Exactly solvable pieces for the SU(3) Heisenberg model on the trellis lattice, J = (1/2, 1, 1/2)

SU(3) spins, each with three colours, sit on the infinite trellis lattice (3³.4²). Its 2D cell has two sites (A1, A2), and A1(1,0) is A1 shifted by (1,0) cells. Each cell's five bonds form three symmetry classes:
class 1, J₁ = 1/2: A1–A1(1,0), A2–A2(1,0) (making chains)
class 2, J₂ = 1: A1–A2, A1–A2(1,0) (making chains)
class 3, J₃ = 1/2: A1–A2(0,1) (making dimers)
H = Σ J Pᵢⱼ counts each bond once, and Pᵢⱼ swaps two sites' colours. Bound the ground-state energy per site, e.

Decimal bounds are rounded outwards (lower ones down, upper ones up). Gaps and percentages come from the printed numbers.

Let pₖ be the mean of ⟨P⟩ over class k. The classes have 1, 1 and 1/2 bonds per site, so e = (1/2)p₁ + p₂ + (1/4)p₃. An operator inequality on a small piece, averaged over its symmetry copies, constrains p₁, p₂ and p₃ in any state. Minimizing e under such constraints gives a lower bound. A piece's sites are numbered as listed. The sum C of all swaps within a set equals Σ (column − row) over the boxes of its Young diagram, which has at most three rows, and subsets' diagrams combine by the Littlewood–Richardson rule. Diagrams are given by row lengths, in the order of the C terms.

Single bonds allow −1 ≤ p₁, p₂, p₃ ≤ 1, so e ≥ −7/4, with the optimum p = (−1, −1, −1).

Stars.
(a) On the three-arm star {A1, A2, A2(1,0), A2(0,1)}, P₁₂+P₁₃+P₁₄ = C(1…4) − C(2…4) has minimum −2, at [2,1,1] [2,1] (C = −2, 0), and next −1, at [3,1] [3] (C = 2, 3). Its bonds 1–2, 1–3 (class 2) and 1–4 (class 3) give 2p₂ + p₃ ≥ −2, which the last optimum's −3 violates.
(b) On the four-arm star {A1, A2, A1(1,0), A1(−1,0), A2(1,0)}, P₁₂+P₁₃+P₁₄+P₁₅ = C(1…5) − C(2…5) has minimum −2, at [2,2,1] [2,2] (C = −2, 0) and [3,1,1] [3,1] (C = 0, 2), and next −1, at [4,1] [4] (C = 5, 6). Its bonds 1–3, 1–4 (class 1) and 1–2, 1–5 (class 2) give 2p₁ + 2p₂ ≥ −2, which the last optimum's −4 violates.
By (a) and (b), e = (1/4)(2p₂ + p₃) + (1/4)(2p₁ + 2p₂) ≥ −1/2 − 1/2 = −1, now at p = (0, −1, 0).

Simplices gain nothing, as p = (0, −1, 0) still satisfies the one inequality kept for these pieces: p₁ + 2p₂ ≥ −3, from equal weights on the triangle {A1, A2, A2(1,0)}.

Complete multipartite pieces.
(c) On the square {A1, A2, A1(−1,0), A2(1,0)} (opposite corners first), P₁₃+P₁₄+P₂₃+P₂₄ = C(1…4) − C(3,4) − C(1,2) has minimum −2, at [2,1,1] [2] [1,1] (C = −2, 1, −1) and [2,2] [2] [2] (C = 0, 1, 1), up to swapping like groups of sites, and next 0, for example at [2,1,1] [1,1] [1,1] (C = −2, −1, −1). Its bonds 1–3, 2–4 (class 1) and 1–4, 2–3 (class 2) give 2p₁ + 2p₂ ≥ −2, which the last optimum's −2 just meets.
They gain nothing, as p = (0, −1, 0) still satisfies both inequalities kept for these pieces. The other is 2p₁ + 2p₃ ≥ −2, from equal weights on the square {A1, A2(1,1), A1(1,0), A2(0,1)} (opposite corners first).

Pieces with weighted inner bonds.
(d) On the triangle {A1, A2, A2(1,0)}, 2(P₁₂+P₁₃) − P₂₃ = 2C(1…3) − 3C(2,3) has minimum −3, at [1³] [1,1] (C = −3, −1) and [2,1] [2] (C = 0, 1), and next 3, for example at [2,1] [1,1] (C = 0, −1). Its bonds 2–3 (class 1) and 1–2, 1–3 (class 2), counted with their weights, give −p₁ + 4p₂ ≥ −3, which the last optimum's −4 violates.
The new optimum also rests on a piece of an earlier kind.
(e) On the five-arm star {A1, A2, A1(1,0), A1(−1,0), A2(1,0), A2(0,1)}, P₁₂+P₁₃+P₁₄+P₁₅+P₁₆ = C(1…6) − C(2…6) has minimum −2, at [3,2,1] [3,2] (C = 0, 2) and [4,1,1] [4,1] (C = 3, 5), and next −1, for example at [2³] [2,2,1] (C = −3, −2). Its bonds 1–3, 1–4 (class 1), 1–2, 1–5 (class 2) and 1–6 (class 3) give 2p₁ + 2p₂ + p₃ ≥ −2, which the last optimum's −2 just meets.
By (b), (e) and (d), e = (1/20)(2p₁ + 2p₂) + (1/4)(2p₁ + 2p₂ + p₃) + (1/10)(−p₁ + 4p₂) ≥ −1/10 − 1/2 − 3/10 = −9/10, now at p = (−1/5, −4/5, 0).

Trial states give upper bounds.
A group of n sites, antisymmetrized in n colours, has P = −1 inside. Between groups of n and m sites with s colours in common, ⟨P⟩ = s/(nm).
Colour {A1} with 1, {A2, A1(−1,0)} with 2,3, {A1(0,1), A2(0,1)} with 2,3 and {A2(0,2)} with 1, and repeat by (3,0) and (1,−1). Then p₁ = (4 × 0 + 2 × 1/2)/6 = 1/6, p₂ = (2 × (−1) + 4 × 0)/6 = −1/3 and p₃ = (2 × 0 + 1/2)/3 = 1/6, so e ≤ −5/24 < −0.2083.
Colour {A1, A1(1,0), A2(1,0)} with 1,2,3 and {A2, A1(−1,0), A2(−1,0)} with 1,2,3, and repeat by (2,−1) and (1,1). Then p₁ = (2 × (−1) + 4 × 1/3)/6 = −1/9, p₂ = (4 × (−1) + 2 × 1/3)/6 = −5/9 and p₃ = 1/3, so e ≤ −19/36 < −0.5277.
Random colours have e = 7/12, and the second state gains 10/9 on that.

Each row keeps the pieces above it, except in the last column. Gaps run from the exact fractions above to the −19/36 of the second state, relative to that gain.
pieces added | inequalities kept for these pieces (the strongest for each left side) | e ≥ | gap | e ≥ from these and single bonds
single bonds | 6 | −1.7500 | 110% | −1.7500
stars | 13 | −1.0000 | 43% | −1.0000
simplices | 1 | −1.0000 | 43% | −1.7500
complete multipartite pieces | 2 | −1.0000 | 43% | −1.2500
pieces with weighted inner bonds | 22 | −0.9000 | 34% | −1.0000
The last column also rests on:
  3p₁ + 4p₂ + p₃ ≥ −4, from weights 2 (3–4, 3–5) and 1 (1–2, 1–3, 1–4, 1–5) on the 5-site piece {A1, A2(0,1), A2(1,0), A2, A1(1,0)}
  for complete multipartite pieces, e = (1/2)p₂ + (1/4)p₃ + (1/4)(2p₁ + 2p₂) ≥ −1/2 − 1/4 − 1/2 = −5/4
  for pieces with weighted inner bonds, e = (1/16)p₃ + (1/16)(−p₁ + 4p₂) + (3/16)(3p₁ + 4p₂ + p₃) ≥ −1/16 − 3/16 − 3/4 = −1
Of the inequalities kept in all rows together, 30 aren't printed above, as no bound in the table needs them.

So −0.9000 ≤ e ≤ −0.5277. The second state leaves slack 2/3 in (b), 1 in (e) and 8/9 in (d). Multiplied by 1/20, 1/4 and 1/10, that is 9%, 67% and 24% of the gap of 67/180. With e ≤ −19/36, single bonds and the lettered inequalities force −0.945 ≤ p₁ ≤ 0.556; −0.800 ≤ p₂ ≤ −0.055. Separable pairs have p₂ ≥ 0, so there are entangled bonds in class 2.

Varying J₃ alone needs no new inequality. The bound is then a broken line:
J₃ | optimal p | e ≥
0 to 3/5 | (−1/5, −4/5, 0) | −9/10
3/5 to 1 | (0, −3/4, −1/2) | −3/4 − (1/4)J₃
1 to 2 | (0, −1/2, −1) | −1/2 − (1/2)J₃